Cutting a C₂₀H₁₂ hydrocarbon with two pentagons and three hexagons into fragments: lower bounds in the Hubbard model

The molecule is C₂₀H₁₂, with the SMILES C1=C2C=C3C=C4C=CC=CC4=C3C=C2C2=CC=CC=C12. Its 20 carbons, numbered in that order, have one π orbital each, and the 24 bonds are 1–2–…–20, 1–20, 2–14, 4–12, 6–11 and 15–20. The Hamiltonian is H = −t Σ hᵢⱼ + U Σ nᵢ↑nᵢ↓, where hᵢⱼ = Σσ (c†ᵢσ cⱼσ + h.c.) hops along a bond. Here t = 1 and U = 12, so energies are in units of t.

We bound E₀, the lowest energy of this finite lattice model with 20 π electrons, using interacting pieces of at most six atoms.

Bounds are rounded outwards (lower ones down, upper ones up, after a tiny safety margin that can shift even round values). Gaps and percentages come from the printed numbers.

From above, the best determinant found, which breaks spin symmetry with |n↑ − n↓| up to 0.97, gives −3.643 and a matrix-product state of bond dimension 300 gives E₀ ≤ −4.974, with a hopping energy of −9.72. For a lower bound, put xᵢ = nᵢ − 1 and qᵢ = xᵢ²/2. Since Σxᵢ = 0, the on-site terms equal 12Σqᵢ, and any multiple μΣxᵢ can be subtracted. If H is cut into pieces, E₀ is at least the sum of their lowest eigenvalues, each taken over all electron numbers N and spins S (Anderson's bound).

Start with the pentagons and hexagons. Each term is shared equally among those of the five pieces that contain it. Here μ = 0. Like pieces share a row.

piece | how many | N, S | energy ≥
−(h₁₂ + h₁,₂₀ + h₁₄,₁₅) − (1/2)(h₂,₁₄ + h₁₅,₂₀) + 12q₁ + 6(q₂ + q₁₄ + q₁₅ + q₂₀) | 2 | 5, 1/2 | −1.3355
−(h₂₃ + h₃₄ + h₁₂,₁₃ + h₁₃,₁₄) − (1/2)(h₂,₁₄ + h₄,₁₂) + 6(q₂ + q₄ + q₁₂ + q₁₄) + 12(q₃ + q₁₃) | 1 | 6, 0 | −1.4854
−(h₆₇ + h₇₈ + h₈₉ + h₉,₁₀ + h₁₀,₁₁) − (1/2)h₆,₁₁ + 6(q₆ + q₁₁) + 12(q₇ + q₈ + q₉ + q₁₀) | 2 | 6, 0 | −1.4713

So E₀ ≥ −2×1.3355 − 1.4854 − 2×1.4713 = −7.0990. The pieces' ground states disagree: ⟨h₂,₁₄⟩ is 0.18 in {1, 2, 14, 15, 20} but 0.41 in {2, 3, 4, 12, 13, 14} (the symmetry-averaged trial state has 0.30), and ⟨q₁₁⟩ is 0.026 in {6, 7, 8, 9, 10, 11} but 0.045 in {4, 5, 6, 11, 12} (the trial state has 0.023). Moving a little of a term to the piece where it contributes the higher energy raises the sum.

The next table tunes the shares, then adds a free-electron piece that spans the whole graph (its minimum is −Σ|one-electron levels|), and then lets overlapping pieces trade terms Sᵢ·Sⱼ, xᵢxⱼ and longer hops that cancel in the sum. Each entry has its own tuned μ.

pieces | how many | atoms in each | equal | tuned | free piece | trades | gap/hopping energy | seconds
bonds | 24 | 2 | −17.03 | −16.84 | −16.46 | −16.46 | 118% | 1.8
stars (an atom and its neighbours) | 20 | 3–4 | −9.04 | −6.51 | −6.51 | −6.44 | 15% | 5.6
connected triples | 36 | 3 | −10.18 | −8.05 | −8.05 | −8.03 | 31% | 7.9
pentagons and hexagons | 5 | 5–6 | −7.10 | −6.94 | −6.94 | −6.89 | 20% | 6.7
connected sets of four | 62 | 4 | −9.66 | −6.29 | −6.29 | −5.94 | 9.9% | 91
bonds with all their neighbours | 24 | 4–6 | −8.39 | −5.87 | −5.87 | −5.53 | 5.7% | 50

For the bonds with all their neighbours, the three steps remove 74%, 0% and 10% of the equal shares' gap. The stars end above the pentagons and hexagons, although the latter have up to six atoms.

Here is a whole certificate on the stars, with the shares from the column “tuned” rounded. Here μ = 0. Copies are images under the twofold symmetry of H. A piece's slack is its mean in the symmetry-averaged trial state less its bound.

piece | copies | N, S | energy ≥ | slack
−0.7(h₁₂ + h₂₃) − 0.5h₂,₁₄ + 2.2q₁ + 11.8q₂ + 2.3q₃ − 0.1q₁₄ | 2 | 3, 1/2 or 5, 1/2 | −0.528 | 0.147
−0.3(h₁₂ + h₁,₂₀) + 7.6q₁ + 0.6q₂₀ | 2 | 3, 1/2 | −0.147 | 0.047
−0.7h₁,₂₀ − 0.5h₁₅,₂₀ − 0.6h₁₉,₂₀ + 2.2q₁ − 0.1q₁₅ + 1.7q₁₉ + 11.4q₂₀ | 2 | 3, 1/2 or 5, 1/2 | −0.499 | 0.130
−0.3(h₂₃ + h₃₄) + 0.3(q₂ + q₄) + 7.4q₃ | 1 | 3, 1/2 | −0.151 | 0.035
−0.5(h₂,₁₄ + h₁₄,₁₅) − 0.6h₁₃,₁₄ − 0.1q₂ + 2q₁₃ + 11.1q₁₄ + 0.7q₁₅ | 2 | 3, 1/2 or 5, 1/2 | −0.423 | 0.125
−0.4(h₆₇ + h₇₈) − 0.1q₆ + 8.6q₇ + 1.2q₈ | 2 | 2, 0 or 4, 0 | −0.227 | 0.050
−0.5(h₆,₁₁ + h₁₁,₁₂) − 0.6h₁₀,₁₁ + 0.1q₆ + 1.8q₁₀ + 11.5q₁₁ + 0.6q₁₂ | 2 | 4, 1 | −0.409 | 0.115
−0.6h₇₈ − 0.5h₈₉ + 1.7q₇ + 10.8q₈ − 0.1q₉ | 2 | 2, 0 or 4, 0 | −0.336 | 0.066
−0.5h₈₉ − 0.6h₉,₁₀ + 10.9q₉ + 1.6q₁₀ | 2 | 3, 1/2 | −0.324 | 0.059
−0.4(h₉,₁₀ + h₁₀,₁₁) + 1.2q₉ + 8.6q₁₀ − 0.1q₁₁ | 2 | 2, 0 or 4, 0 | −0.227 | 0.048
−0.4(h₁₂,₁₃ + h₁₃,₁₄) + 0.4(q₁₂ + q₁₄) + 8q₁₃ | 1 | 3, 1/2 | −0.244 | 0.053

So E₀ ≥ −2×0.528 − 2×0.147 − 2×0.499 − 0.151 − 2×0.423 − 2×0.227 − 2×0.409 − 2×0.336 − 2×0.324 − 2×0.227 − 0.244 = −6.635. The slacks of all copies add up to 1.662, which is this certificate's gap up to rounding, and 18% of that lies in the piece on {1, 2, 3, 14} and its image. The best entry in the table of all the cuts gives −5.53 ≤ E₀ ≤ −4.974.